Lattice gas on the Shastry–Sutherland lattice, with V₁, V₂, V₃, V₅ and V₆

The infinite Shastry–Sutherland lattice has sites (1,−2), (−2,−1), (2,1), (−1,2), repeated with periods (6,0) and (0,6), with metric R² = x² + y². Each site has an occupation n = 0 or 1, and H = Σ V nᵢnⱼ, counting each pair once, with couplings labelled by symmetry class.

class | R² | example | pairs per site
1 | 8 | (4,−1) to (2,1) | 1/2
2 | 10 | (2,1) to (−1,2) | 2
3 | 20 | (−2,−1) to (2,1) | 1
5 | 34 | (1,−2) to (−4,1) | 2
6 | 36 | (−4,1) to (2,1) | 2

Bound the least energy per site E₀ at each density θ from 0 to 1/2, for (V₁, V₂, V₃, V₅, V₆) = (20, −3, 15, 2, 11), (12, 2, 3, 2, 3) and (10, 3, 3, 6, 6).

With spatial averages θ = ⟨n⟩ and P = ⟨nᵢnⱼ⟩, the energy per site is E = (1/2)V₁P₁ + 2V₂P₂ + V₃P₃ + 2V₅P₅ + 2V₆P₆. An inequality that holds in every state of a small cluster can be averaged over all the cluster's symmetry images. That makes it a linear constraint on these moments in any configuration, periodic or not. Below, a, b, c, … are the values on a cluster's sites, in order, and brackets give the classes of their pairs. Coexisting domains of two structures attain the chord between their points (θ, E). Kanamori's method proves a chord to be E₀ by writing E minus the chord as a sum of nonnegative terms.

For (20, −3, 15, 2, 11), E = 10P₁ − 6P₂ + 15P₃ + 4P₅ + 22P₆. A search of periodic cells suggests these structures, with moments (θ, P₁, P₂, P₃, P₅, P₆):
I: the empty lattice; (0, 0, 0, 0, 0, 0); E = 0
II: particles only at (2,1), (1,4), (−2,5), with periods (6,6), (−6,12) (12-site cell); (1/4, 0, 1/12, 0, 0, 0); E = −1/2
III: particles only at (4,−7), (−4,−5), (−7,−4), (1,−2), (10,−1), (2,1), (5,2), (−5,4), (−2,5), (8,7), (−1,8), (7,10), with periods (18,0), (0,18) (36-site cell); (1/3, 0, 1/9, 0, 1/9, 0); E = −2/9
IV: particles only where x − y ≡ 1 mod 4 (8-site cell); (1/2, 1/2, 1/4, 0, 1/4, 0); E = 9/2

On the 4-site cluster a (1,−2), b (2,1), c (−1,2), d (1,4) [cd in class 1; ab, bc, bd in 2; ac in 3; ad in 6], the integer N = a−b+c+d has ⟨N⟩ = 2θ and ⟨N²⟩ = 4θ + 2P₁ − 6P₂ + 2P₃ + 2P₆, so N(N−1) ≥ 0 gives L₁ = θ + P₁ − 3P₂ + P₃ + P₆ ≥ 0.
Chord I–II is exact, as E + 2θ = 2L₁ + 8P₁ + 13P₃ + 4P₅ + 20P₆ ≥ 0.
On the 5-site cluster a (1,−2), b (−2,−1), c (−4,1), d (2,1), e (1,4) [bc in 1; ab, ad, de in 2; bd in 3; ac, be, ce in 5; ae, cd in 6], N = a+b+c+d+e has ⟨N⟩ = 5θ and ⟨N²⟩ = 5θ + 2P₁ + 6P₂ + 2P₃ + 6P₅ + 4P₆, so (N−1)(N−2) ≥ 0 gives L₂ = 1 − 5θ + P₁ + 3P₂ + P₃ + 3P₅ + 2P₆ ≥ 0.
Chord II–III is exact, as E − ((10/3)θ − 4/3) = (10/3)L₁ + (4/3)L₂ + (16/3)P₁ + (31/3)P₃ + 16P₆ ≥ 0.
On (1,−2), (−1,2), (1,4) [bc in 1; ab in 3; ac in 6], (a+b+c−1)(a+b+c−2) ≥ 0 gives L₃ = 1 − 3θ + P₁ + P₃ + P₆ ≥ 0.
On the sites of L₂, N = b+c+d−a−e has ⟨N⟩ = θ and ⟨N²⟩ = 5θ + 2P₁ − 6P₂ + 2P₃ − 6P₅ + 4P₆, so N(N−1) ≥ 0 gives L₄ = 2θ + P₁ − 3P₂ + P₃ − 3P₅ + 2P₆ ≥ 0.
On (5,−4), (2,1), (−1,2) [bc in 2; ab in 5; ac in a further class 9, with R² = 72], (a+b−c)(a+b−c−1) ≥ 0 gives θ − P₂ + P₅ − P₉ ≥ 0. On a (−2,−1), b (4,−1), c (2,1), d (4,5) [bc in 1; ac, cd in 3; ab, bd in 6; ad in 9], N = a+b+c+d has ⟨N⟩ = 4θ and ⟨N²⟩ = 4θ + 2P₁ + 4P₃ + 4P₆ + 2P₉, so (N−1)(N−2) ≥ 0 gives 1 − 4θ + P₁ + 2P₃ + 2P₆ + P₉ ≥ 0. Adding these two cancels P₉ and leaves L₅ = 1 − 3θ + P₁ − P₂ + 2P₃ + P₅ + 2P₆ ≥ 0.
Chord III–IV is exact, as E − ((85/3)θ − 29/3) = (14/3)L₃ + (1/3)L₄ + 5L₅ + (20/3)P₆ ≥ 0.

So at chemical potential μ the ground state has θ = 1/4 for −2 < μ < 10/3 and θ = 1/3 for 10/3 < μ < 85/3. A linear program at fixed θ also bounds E₀, starting from the range that the one-site moment leaves each term alone (Fréchet's inequalities). The table gives its bound at the θ of II, III and IV as larger clusters are admitted, and the worst gap there, relative to the 27/4 by which IV beats a random arrangement with the same θ, which has E = 45/4.

θ | 1/4 | 1/3 | 1/2 | gap
each term alone (Fréchet) | −3/2 | −2 | −3 | 111%
plus L on ≤ 3 sites | −3/2 | −2 | 2 | 37%
plus L on ≤ 4 sites | −1/2 | −2/9 | 13/3 | 2.5%
plus L on ≤ 5 sites | −1/2 | −2/9 | 9/2 | 0

For (12, 2, 3, 2, 3), E = 6P₁ + 4P₂ + 3P₃ + 4P₅ + 6P₆. The candidates are:
I: θ = 0, E = 0
V: particles only where x − y ≡ 1, 2 mod 9 (12-site cell); (1/6, 0, 0, 0, 0, 0); E = 0
II: θ = 1/4, E = 1/3
III: θ = 1/3, E = 8/9
VI: particles only at (1,−14), (4,−7), (5,−4), (1,−2), (−16,1), (2,1), (−13,2), (−1,2), (−2,5), (1,10), with periods (6,6), (18,−18) (24-site cell); (5/12, 0, 1/6, 1/4, 1/6, 0); E = 25/12
VII: particles only where 3x − y ≡ 1, 11 mod 12 (8-site cell); (1/2, 0, 1/4, 1/2, 1/4, 0); E = 7/2

Chord I–V is exact, as E = 6P₁ + 4P₂ + 3P₃ + 4P₅ + 6P₆ ≥ 0.
On a (1,−2), b (−2,−1), c (−4,1), d (2,1), e (−1,2), f (1,4) [bc, ef in 1; ab, ad, be, ce, de, df in 2; ae, bd in 3; ac, bf, cf in 5; af, cd in 6], N = a+b+c+d+e+f has ⟨N⟩ = 6θ and ⟨N²⟩ = 6θ + 4P₁ + 12P₂ + 4P₃ + 6P₅ + 4P₆, so (N−1)(N−2) ≥ 0 gives L₆ = 1 − 6θ + 2P₁ + 6P₂ + 2P₃ + 3P₅ + 2P₆ ≥ 0.
Chord V–II is exact, as E − (4θ − 2/3) = (2/3)L₆ + (14/3)P₁ + (5/3)P₃ + 2P₅ + (14/3)P₆ ≥ 0.
Chord II–III is exact, as E − ((20/3)θ − 4/3) = (5/6)L₁ + (1/2)L₂ + (5/6)L₆ + 3P₁ + (5/2)P₆ ≥ 0.
On (−1,−4), (2,1), (1,4) [bc in 2; ab in 5; ac in a further class 8, with R² = 68], (a+b−c)(a+b−c−1) ≥ 0 gives θ − P₂ + P₅ − P₈ ≥ 0. On the parallelogram a (−2,−1), b (4,−1), c (−4,1), d (2,1) [ac, bd in 1; ad in 3; ab, cd in 6; bc in 8], N = a+b+c+d has ⟨N⟩ = 4θ and ⟨N²⟩ = 4θ + 4P₁ + 2P₃ + 4P₆ + 2P₈, so (N−1)(N−2) ≥ 0 gives 1 − 4θ + 2P₁ + P₃ + 2P₆ + P₈ ≥ 0. Adding these two cancels P₈ and leaves L₇ = 1 − 3θ + 2P₁ − P₂ + P₃ + P₅ + 2P₆ ≥ 0.
On a (1,−2), b (−2,−1), c (4,−1), d (−4,1), e (2,1), f (−1,2), g (1,4), add these lines, whose means follow the arrows:
  −(c + d) − 2(a + b + e + f + g) → −12θ
  2fg + bd + ce → 4P₁
  ab + ae + bf + ef + eg → 5P₂
  af + be → 2P₃
  ad + bg + cf + cg → 4P₅
  ag + bc + de → 3P₆
Over 2⁷ states the least sum is −3, so L₈ = 3 − 12θ + 4P₁ + 5P₂ + 2P₃ + 4P₅ + 3P₆ ≥ 0.
Chord III–VI is exact, as E − ((43/3)θ − 35/9) = (7/9)L₃ + (4/9)L₇ + (8/9)L₈ + (7/9)P₁ + (5/3)P₆ ≥ 0.
On a (1,−2), b (−4,1), c (2,1), d (1,4) [ac, cd in 2; ab, bd in 5; ad, bc in 6], N = a+b+c+d has ⟨N⟩ = 4θ and ⟨N²⟩ = 4θ + 4P₂ + 4P₅ + 4P₆, so (N−1)(N−2) ≥ 0 gives L₉ = 1 − 4θ + 2P₂ + 2P₅ + 2P₆ ≥ 0.
On a (4,−1), b (2,1), c (−1,2), d (1,4) [ab, cd in 1; bc, bd in 2; ac, ad in 5], N = a+b+c+d has ⟨N⟩ = 4θ and ⟨N²⟩ = 4θ + 4P₁ + 4P₂ + 4P₅, so (N−1)(N−2) ≥ 0 gives L₁₀ = 1 − 4θ + 2P₁ + 2P₂ + 2P₅ ≥ 0.
Chord VI–VII is exact, as E − (17θ − 5) = 3L₃ + (3/2)L₉ + (1/2)L₁₀ + 2P₁ ≥ 0.
So θ = 1/6 for 0 < μ < 4, θ = 1/4 for 4 < μ < 20/3, θ = 1/3 for 20/3 < μ < 43/3 and θ = 5/12 for 43/3 < μ < 17. At θ = 1/2 the linear program's bound, with Fréchet's inequalities always kept, drops from 7/2 to 137/42 without L₃, 27/8 without L₉ and 41/12 without L₁₀. No other single L matters there.

For (10, 3, 3, 6, 6), E = 5P₁ + 6P₂ + 3P₃ + 12P₅ + 12P₆. The candidates are:
I: θ = 0, E = 0
V: θ = 1/6, E = 0
II: θ = 1/4, E = 1/2
VIII: particles only where x − y ≡ 0, 4, 5 mod 9 (12-site cell); (1/3, 1/6, 1/6, 0, 0, 0); E = 11/6
IX: particles only at (1,−14), (4,−7), (5,−4), (−16,1), (2,1), (−13,2), (−1,2), (1,4), (−2,5), with periods (6,6), (18,−18) (24-site cell); (3/8, 1/12, 1/6, 1/12, 1/12, 0); E = 8/3
VI: θ = 5/12, E = 15/4
VII: θ = 1/2, E = 6

Chord I–V is exact, as E = 5P₁ + 6P₂ + 3P₃ + 12P₅ + 12P₆ ≥ 0.
Chord V–II is exact, as E − (6θ − 1) = L₆ + 3P₁ + P₃ + 9P₅ + 10P₆ ≥ 0.
On a (−1,−4), b (1,−2), c (−2,−1), d (4,−1), e (−4,1), f (2,1), g (−1,2), k (1,4), add:
  −6(a + d + e + k) − 8(b + c + f + g) → −56θ
  4(ab + ce + df + gk) → 16P₁
  4(bc + bf + cg + fg) + 2(ac + bd + eg + fk) → 24P₂
  4(bg + cf) → 8P₃
  6(af + be + ck + dg) + 3(ad + ae + dk + ek) → 36P₅
  4(ag + bk + cd + ef) → 16P₆
Over 2⁸ states the least sum is −12, so L₁₁ = 3 − 14θ + 4P₁ + 6P₂ + 2P₃ + 9P₅ + 4P₆ ≥ 0.
Chord II–VIII is exact, as E − (16θ − 7/2) = (1/3)L₁ + (7/6)L₁₁ + (1/3)P₃ + (3/2)P₅ + 7P₆ ≥ 0.
On a (1,−2), b (−2,−1), c (−4,1), d (1,4) [bc in 1; ab in 2; ac, bd, cd in 5; ad in 6], N = a+b+c+d has ⟨N⟩ = 4θ and ⟨N²⟩ = 4θ + 2P₁ + 2P₂ + 6P₅ + 2P₆, so (N−1)(N−2) ≥ 0 gives L₁₂ = 1 − 4θ + P₁ + P₂ + 3P₅ + P₆ ≥ 0.
On a (−2,−1), b (4,−1), c (2,1), d (1,4) [bc in 1; cd in 2; ac in 3; ad, bd in 5; ab in 6], N = a+b+c+d has ⟨N⟩ = 4θ and ⟨N²⟩ = 4θ + 2P₁ + 2P₂ + 2P₃ + 4P₅ + 2P₆, so (N−1)(N−2) ≥ 0 gives L₁₃ = 1 − 4θ + P₁ + P₂ + P₃ + 2P₅ + P₆ ≥ 0.
Chord VIII–IX is exact, as E − (20θ − 29/6) = (1/6)L₉ + (1/3)L₁₁ + (4/3)L₁₂ + (7/3)L₁₃ + (20/3)P₆ ≥ 0.
On a (−1,−4), b (5,−4), c (1,−2), d (−4,1), e (2,1), f (−1,2), g (5,2), k (1,4), add:
  −(b + g) − 2(a + c + d + e + f + k) → −14θ
  2fk + ac → 3P₁
  ce + df → 2P₂
  cf + gk → 2P₃
  2ae + ad + be + cd + dk → 6P₅
  ab + bg + ck + de + fg → 5P₆
Over 2⁸ states the least sum is −4, so L₁₄ = 4 − 14θ + 3P₁ + 2P₂ + 2P₃ + 6P₅ + 5P₆ ≥ 0.
On a (5,−4), b (1,−2), c (7,−2), d (−2,−1), e (4,−1), f (2,1), g (−1,2), k (5,2), l (1,4), m (−2,5), o (4,5), add:
  −3(d + o) − 4(a + c + f) − 6(b + e + g + k + l) → −48θ
  4(ac + gl) + 2ef → 10P₁
  2(bd + be + bf + ek + fg + fk + fl + ko) + dg + lo → 18P₂
  2(ab + bg + ck + kl) → 8P₃
  4(eg + el) + 3(dl + go) + 2(af + cf) → 18P₅
  4(bl + gk) + 3(de + eo) + 2(ak + bc + dm + mo) → 22P₆
  2bk − 2fm → 0, in a further class 4, with R² = 32
Over 2¹¹ states the least sum is −12, so L₁₅ = 6 − 24θ + 5P₁ + 9P₂ + 4P₃ + 9P₅ + 11P₆ ≥ 0.
Chord IX–VI is exact, as E − (26θ − 85/12) = (3/4)L₉ + (2/3)L₁₂ + (7/6)L₁₄ + (1/6)L₁₅ + (13/6)P₆ ≥ 0.
Chord VI–VII is exact, as E − (27θ − 15/2) = (3/2)L₉ + (3/2)L₁₄ + (1/2)P₁ + (3/2)P₆ ≥ 0.
So θ = 1/6 for 0 < μ < 6, θ = 1/4 for 6 < μ < 16, θ = 1/3 for 16 < μ < 20, θ = 3/8 for 20 < μ < 26 and θ = 5/12 for 26 < μ < 27. At θ = 1/2 the linear program's bound drops from 6 to 67/12 without L₉ and 35/6 without L₁₄. No other single L matters there.

The searches whose results were kept took 0.7 s.